OHe⁹⁺ at a bond length of 1, 4pπ state: a lower bound for an excited state, by cutting at its nodes

An electron moves around two fixed nuclei on the z axis: A, of charge 8, at z = −0.5, and B, of charge 2, at z = 0.5. Its distances are a from A and b from B. In atomic units, without the constant Coulomb energy between A and B,
  H = −∇²/2 + V, with V = −8/a − 2/b.
Use the prolate spheroidal coordinates λ = a + b and μ = a − b, and let p = λ² − μ², so that λ ≥ 1, −1 ≤ μ ≤ 1 and V = 12μ/p − 20λ/p. The eigenfunctions with angular momentum 1 about the axis can be taken to be (x + iy) times a function of λ times a function of μ. E is the energy of the one with two nodes in λ and no nodes in μ, named here by its united-atom limit. Numerically, E ≈ −2.75682 (computed). The task is to prove E ≥ −2.76 without a basis set.

With the factor x + iy taken out, 0.5p(H + 2.76) acts as the sum of
  L = −(λ² − 1)∂²/∂λ² − 4λ∂/∂λ + 1.38λ² − 10λ and
  M = −(1 − μ²)∂²/∂μ² + 4μ∂/∂μ + 6μ − 1.38μ².
Let F be L's eigenvalue with two nodes, and G be M's with no nodes. If −2.76 is replaced by a higher energy, F + G falls, because p > 0, and it vanishes at E. So the claim is that F + G ≥ 0. Numerically F ≈ 1.9733 and G ≈ −1.9537, so the two lower bounds can afford to lose 0.0196 between them.

To bound an eigenvalue with n nodes, cut the range at any n points. Vanishing there is n conditions, so by the min–max principle the eigenvalue is at least the lowest of the pieces' own lowest eigenvalues, for functions that vanish at the cuts. Nothing is lost if the cuts are at the true nodes. By Barta's inequality, a piece's lowest eigenvalue is at least the infimum of w = Lφ/φ, or Mφ/φ, for any smooth φ that is positive inside it. Take φ to be exp(−S) times a factor that vanishes at the cuts, with separate coefficients in S on each piece. Each round works on one variable, and first tries moving its cuts, if any are free to move. If there are none, or that wins back too little of the loss, it adds a term instead. The terms to try are drawn at random from a short list, with some constants sized from the computed mean of λ on its outermost piece. They are judged by the total over the pieces, since moving the cuts can share out a gain. Optimized values are only computed. The losses come from the printed numbers, as does the final percentage, which is rounded up.

A hydrogen-like 4p orbital with this energy has its radial nodes at r ≈ 0.588 and 1.54. At that distance from the axis in the midplane, λ = √(1 + 4r²), so first cut at λ = 1.5 and 3.2. With only λ in S, some piece has no bound (computed), so include ln(λ) too.
On 1 ≤ λ ≤ 1.5, with φ = (1.5 − λ) exp(−αλ − β ln(λ)),
  w = −β(λ² − 1)/λ² + 4β + (4α − 10)λ + 1.38λ² − 2β(λ² − 1)/(λ(1.5 − λ)) − 2α(λ² − 1)/(1.5 − λ) + 4λ/(1.5 − λ) − (β/λ + α)²(λ² − 1).
The best choice is α ≈ 2.57 and β ≈ −0.397, for which inf w ≈ 8.1.
On 1.5 ≤ λ ≤ 3.2, with φ = (3.2 − λ)(λ − 1.5) exp(−αλ − β ln(λ)),
  w = −β(λ² − 1)/λ² + 4β + (4α − 10)λ + 1.38λ² + 2β(4.7 − 2λ)(λ² − 1)/(λ(3.2 − λ)(λ − 1.5)) − (2 + 18.8λ − 10λ²)/((3.2 − λ)(λ − 1.5)) + 2α(4.7 − 2λ)(λ² − 1)/((3.2 − λ)(λ − 1.5)) − (β/λ + α)²(λ² − 1).
The best choice is α ≈ 0.496 and β ≈ 1.98, for which inf w ≈ −0.5.
On λ ≥ 3.2, with φ = (λ − 3.2) exp(−αλ − β ln(λ)),
  w = −β(λ² − 1)/λ² + 4β + (4α − 10)λ + 1.38λ² + 2β(λ² − 1)/(λ(λ − 3.2)) + 2α(λ² − 1)/(λ − 3.2) − 4λ/(λ − 3.2) − (β/λ + α)²(λ² − 1).
The best choice is α ≈ 1.174 and β ≈ −1.349, for which inf w ≈ −2.7.

μ needs no cut.
On −1 ≤ μ ≤ 1, with φ = exp(−αμ),
  w = −α²(1 − μ²) + (6 − 4α)μ − 1.38μ².
The best choice is α ≈ 1.37, for which inf w ≈ −2.013.

Round 1. The bounds lose 4.7 on F and 0.059 on G, so work on F. The lowest piece is λ ≥ 3.2. A piece's level rises as it shrinks, so adjust the cuts numerically, towards equal bounds. Rounded, the new cuts are at λ = 1.816 and 3.733, and inf w on the pieces is 1.727, 1.735 and 1.723.

Round 2. The bounds lose 0.25 on F and 0.059 on G, so work on F. An attempt to move the cuts gains little. The piece whose bound is furthest below its own computed level is λ ≥ 3.733, where the best S is about 1.1747λ − 1.7 ln(λ), for which w is 19.66, 2.47, 2.01, 5.60 and 13.74 at λ = 3.9, 4.7, 6.3, 10.3 and 18.2. Try another term in S:
  term | inf w on each piece
  λ³ | 1.779, 1.737, 1.723
  1/(5 + λ) | 1.775, 1.739, 1.746
  1/λ | 1.771, 1.739, 2.428
On the unbounded piece, λ² or λ³ would send w to −∞, so neither is ever used there, and the last entry in such a row is just the old bound.
Keep 1/λ, which has the highest total, so that S = αλ + β ln(λ) + γ/λ.

Round 3. The bounds lose 0.23 on F and 0.059 on G, so work on F. The lowest piece is 1.816 ≤ λ ≤ 3.733. A piece's level rises as it shrinks, so adjust the cuts numerically, towards equal bounds. Rounded, the new cuts are at λ = 1.8018 and 3.6871, and inf w on the pieces is 1.9588, 1.9581 and 1.9592.

Round 4. The bounds lose 0.015 on F and 0.059 on G, so work on G. The best S is about 1.37μ, for which w is −1.942, −2.013, −1.877, −1.589 and −1.143 at μ = −0.9, −0.5, 0, 0.4 and 0.8. Try another term in S:
  term | inf w
  μ⁶ | −2.0064
  ln(2 − μ) | −1.9625
  μ³ | −1.9871
  1/(2 + μ) | −1.9906
Keep ln(2 − μ), so that S = αμ + β ln(2 − μ).

Round 5. The bounds lose 0.015 on F and 0.0088 on G, so work on F. An attempt to move the cuts gains little. The piece whose bound is furthest below its own computed level is λ ≥ 3.6871, where the best S is about 1.11384λ − 0.36 ln(λ) + 5.6/λ, for which w is 4.915, 1.961, 1.967, 2.848 and 15.341 at λ = 3.8, 4.6, 6.2, 10.3 and 18.2. Try another term in S:
  term | inf w on each piece
  1/(1 + λ) | 1.9672, 1.9582, 1.9770
  ln(5 + λ) | 1.9661, 1.9582, 1.9715
  λ² | 1.9665, 1.9582, 1.9592
  1/(5 + λ) | 1.9659, 1.9582, 1.9617
  λ³ | 1.9670, 1.9582, 1.9592
Keep 1/(1 + λ), which has the highest total, so that S = αλ + β ln(λ) + γ/λ + δ/(1 + λ).

Round 6. The bounds lose 0.015 on F and 0.0088 on G, so work on F. The lowest piece is 1.8018 ≤ λ ≤ 3.6871. A piece's level rises as it shrinks, so adjust the cuts numerically, towards equal bounds. Rounded, the new cuts are at λ = 1.80175 and 3.68621, and inf w on the pieces is 1.9679, 1.9681 and 1.9679.

The bounds are now about 1.9679 and −1.9625, whose sum is safely positive. So it is enough to prove F ≥ 1.965 and G ≥ −1.965. On each piece, try subsets of the terms, and keep the fewest that leave room for rounding. Round their coefficients one at a time, optimizing the rest again. With these rounded coefficients, each piece's inequality is one for a polynomial on an interval, and is proved by Bernstein subdivision:
  1 ≤ λ ≤ 1.80175: φ = (1.80175 − λ) exp(−S) with S = 5.0195λ − 19.52 ln(λ) − 3.4/λ − 50/(1 + λ) gives w ≥ 1.965
  1.80175 ≤ λ ≤ 3.68621: φ = (3.68621 − λ)(λ − 1.80175) exp(−S) with S = 1.1704λ − 0.224 ln(λ) − 0.09/λ gives w ≥ 1.965
  λ ≥ 3.68621: φ = (λ − 3.68621) exp(−S) with S = 1.1741λ − 1.49 ln(λ) + 9.8/λ − 12/(1 + λ) gives w ≥ 1.965
  −1 ≤ μ ≤ 1: φ = exp(−S) with S = 1.216μ − 0.43 ln(2 − μ) gives w ≥ −1.965
Hence F + G ≥ 0, and E ≥ −2.76, which is within 0.12% of the computed E.